Rydberg blockade on a ring of 17, at detuning Δ = 0

17 atoms are numbered around a ring, and first and second neighbours are blockaded. No such pair may be doubly excited. In units of half the Rabi frequency, H = −Σ σˣᵢ − Δk on the allowed configurations, where k counts excited atoms and Δ = 0. Bound the lowest energy E₀.

Bounds, including those on Hψ/ψ, ⟨k⟩ and the cliques' levels, are rounded outwards (lower ones down, upper ones up). Widths come from the printed bounds.

Keeping the blockade only inside the cliques {1,2,3}, {4,5,6}, {7,8,9}, {10,11,12}, {13,14}, {15,16,17} enlarges the space, which can only lower the energy. Each clique is then a superatom whose drive grows as √size, with lowest level −√3 > −1.733 and −√2 > −1.415, so E₀ ≥ −5×1.733 − 1.415 = −10.08.

Off-diagonal elements are ≤ 0, so E₀ ≥ min Hψ/ψ for any ψ > 0 (Barta). The N(k) configurations with k excitations leave at most F(k) atoms free to be excited. Take ψ = 0.54ᵏ. Then Hψ/ψ (last column) is lowest for an excited set that leaves the most free:
k | N | such a set | its free atoms | F | −k/0.54 − 0.54F ≥
0 | 1 | {} | {1…17} | 17 | −9.18
1 | 17 | {1} | {4…15} | 12 | −8.34
2 | 102 | {1,4} | {7…15} | 9 | −8.57
3 | 255 | {1,4,7} | {10…15} | 6 | −8.8
4 | 238 | {1,4,7,10} | {13,14,15} | 3 | −9.03
5 | 51 | {1,4,7,10,13} | {} | 0 | −9.26
So this ψ gives E₀ ≥ −9.26. From above, ψ = 0.5ᵏ weights the rows by N×0.25ᵏ ≈ 1, 4.25, 6.38, 3.98, 0.930, 0.0498. The unrounded weights give ⟨k⟩ ≥ 1.984, so E₀ ≤ −(2/0.5)⟨k⟩ ≤ −7.93.

Now let ψ be any function of k. Barta gives E₀ ≥ −8.7 if every ratio r(k) = ψ(k+1)/ψ(k) has F(k)r(k) ≤ 8.7 − k/r(k−1). Rounding each down:
  r(0) = 8.7/17 → 0.5117
  r(1) = (8.7 − 1/0.5117)/12 → 0.5621
  r(2) = (8.7 − 2/0.5621)/9 → 0.5713
  r(3) = (8.7 − 3/0.5713)/6 → 0.5748
  r(4) = (8.7 − 4/0.5748)/3 → 0.5803
and finally 8.7 − 5/0.5803 ≈ 0.084 ≥ 0. This is a tridiagonal eigenproblem with squared off-diagonals (k+1)F(k) = 17, 24, 27, 24, 15. Rayleigh's upper bound replaces F(k) by its mean (k+1)N(k+1)/N(k), giving 17, 2²×102/17 ≈ 24.0, 3²×255/102 ≈ 22.5, 4²×238/255 ≈ 14.9, 5²×51/238 ≈ 5.36.

Barta's and Rayleigh's bounds, each optimized separately, with parameters counted after symmetry and widths relative to the 7.9812 that driving provably gains:
  ψ(k), from the two tridiagonal eigenvalues (5 parameters): [−8.6973, −7.9480], 9.4%
  × a factor per free atom (6 parameters): [−8.1019, −7.9787], 1.5%
  × pair factors at distance 2 in the blockade graph (7 parameters): [−8.0472, −7.9792], 0.85%
  eigenvector (all 664 configurations): [−7.9813, −7.9812]

Elsewhere ψ(k) gives [−3.45, −3.41] at Δ = −4, [−15.01, −13.30] at Δ = 2 and [−100.75, −100.26] at Δ = 20. For large Δ the ends approach −5Δ − 15/Δ and −5Δ − 5.36/Δ.